Consistent marginals for the spin-(½, 3/2) Heisenberg comb with rhombic anisotropy and a field along z

Each cell n ∈ ℤ has spins aₙ and bₙ of lengths ½ and 3/2 (ħ = 1), and

H = Σₙ [aₙ·aₙ₊₁ + 0.5 aₙ·bₙ − 0.25 [(bˣₙ)² − (bʸₙ)²] − 0.5 (aᶻₙ + bᶻₙ)].

Bound the ground-state energy per cell, e, by requiring a cluster's density matrix to look translation invariant.

Gaps and percentages come from the printed, rounded numbers, unless stated otherwise.

On the consecutive sites a₁, b₁, a₂, b₂, a₃ (written a₁…a₃), sharing each term equally among its copies gives

K = (1/2) (a₁·a₂ + a₂·a₃) + (1/4) (a₁·b₁ + a₂·b₂) − (1/8) [(bˣ₁)² − (bʸ₁)² + (bˣ₂)² − (bʸ₂)²] − (1/6) (aᶻ₁ + aᶻ₂ + aᶻ₃) − (1/4) (bᶻ₁ + bᶻ₂),

whose translates add up to H. The sectors of K begin at −1.6183 for even parity of the number of steps down from all spins up and −1.550 for odd. So e ≥ −1.6183 (bounds are verified and rounded outwards). Averaged over translations, the true state has the same reduced density matrix (marginal) on a₁b₁a₂ and a₂b₂a₃, and minimizing ⟨K⟩ under that condition raises the bound to −1.5225. To see what matters, each row below requires one more operator to have the same mean on all its copies in the cluster. Each was picked for its gain and simplicity, from up to 13 tried at that step.

operator | copies' means in the previous optimal density matrix | e ≥ | part of the full gain so far | lost if only this row is dropped (from unrounded values)
aᶻₙbᶻₙaᶻₙ₊₁ | 0.01, −0.25 | −1.5689 | 52% | 3%
aᶻₙ | −0.06, −0.03, 0.18 | −1.5576 | 63% | 19%
aₙ·bₙ | −0.78, −0.54 | −1.5463 | 75% | 19%
bˣₙaˣₙ₊₁ | 0.23, 0.39 | −1.5356 | 86% | 14%
aᶻₙbᶻₙ | −0.111, −0.139 | −1.5340 | 88% | 3%
bʸₙaʸₙ₊₁ | 0.030, 0.069 | −1.5325 | 90% | 2%
aˣₙaˣₙ₊₁ | −0.179, −0.166 | −1.5311 | 91% | 1%

The multipliers of these conditions add terms that cancel between translates. Rounded, they give the certificate

K′ = 0.5 a₁·a₂ + 0.5 a₂·a₃ + 0.07 a₁·b₁ + 0.43 a₂·b₂ − 0.125 [(bˣ₁)² − (bʸ₁)²] − 0.125 [(bˣ₂)² − (bʸ₂)²] − 0.23 aᶻ₁ − 0.24 aᶻ₂ − 0.03 aᶻ₃ − 0.25 bᶻ₁ − 0.25 bᶻ₂ + 0.17 aᶻ₁bᶻ₁aᶻ₂ − 0.17 aᶻ₂bᶻ₂aᶻ₃ − 0.17 bˣ₁aˣ₂ + 0.17 bˣ₂aˣ₃ + 0.17 aᶻ₁bᶻ₁ − 0.17 aᶻ₂bᶻ₂ − 0.08 bʸ₁aʸ₂ + 0.08 bʸ₂aʸ₃ − 0.21 aˣ₁aˣ₂ + 0.21 aˣ₂aˣ₃.

The sectors of K′ begin at −1.53204 for even parity and −1.528 for odd. So e ≥ −1.5321. The last row's −1.5311 uses the multipliers before rounding, and the full −1.5225 uses all the conditions, in separate certificates.

Matrix-product states of bond dimension χ give e ≤ −1.473 (χ = 2) and −1.480 (χ = 4 to 32). The best product state found has −1.307, so the correlation energy is about 0.173. The table's three lower bounds impose no condition, equal means for the terms of H, and equal marginals. The gap from the third to −1.480 is given relative to the correlation energy.

best cluster tried of each length | states | no condition | terms of H | marginals | gap | time
a₁b₁a₂ | 16 | −1.865 | −1.755 | −1.755 | 159% | 0.03 s
a₁…b₂ | 64 | −1.719 | −1.719 | −1.719 | 138% | 0.04 s
a₁…a₃ | 128 | −1.6183 | −1.545 | −1.5225 | 25% | 0.1 s
a₁…b₃ | 512 | −1.572 | −1.543 | −1.510 | 17% | 4 s

Hence −1.510 ≤ e ≤ −1.480. The lower bound comes from the marginals on a₁…b₃, by a separate certificate that is not printed. On a₁…b₃, operators outside H close 52% of the gap left at −1.543.

uncertified mean (a selection) | optimum on 5 spins | on 6 | trial state
aₙ·aₙ₊₁ | −0.434 | −0.421 | −0.378
aₙ·bₙ | −0.508 | −0.498 | −0.601
(bˣₙ)² − (bʸₙ)² | 1.212 | 1.203 | 1.222
aᶻₙ | −0.017 | −0.026 | −0.013
bᶻₙ | 1.080 | 1.104 | 1.007
aᶻₙbᶻₙaᶻₙ₊₁ | −0.138 | −0.134 | −0.107
bˣₙaˣₙ₊₁ | 0.280 | 0.266 | 0.332
aᶻₙbᶻₙ | −0.118 | −0.114 | −0.122

The optimum has entropy 0.97 bits on a₁…a₃ but 1.34 on a₁b₁a₂, a drop that no translation-invariant state can have. On a₁…b₃ the drop is 0.43 bits.

With coefficient g on O = aᶻₙ + bᶻₙ, equal marginals within a₁…a₃ and freshly optimized trial states with χ ≤ 16 give:

g | e ≥ | e ≤ | product state | gap | ⟨O⟩ at the optimum | in the trial state
−0.25 | −1.304 | −1.284 | −1.109 | 11% | 0.601 | 0.553
−0.5 | −1.5225 | −1.480 | −1.307 | 25% | 1.063 | 0.994
−0.75 | −1.819 | −1.766 | −1.589 | 30% | 1.280 | 1.260
−1 | −2.155 | −2.099 | −1.920 | 31% | 1.402 | 1.391
−1.5 | −2.897 | −2.831 | −2.674 | 42% | 1.555 | 1.526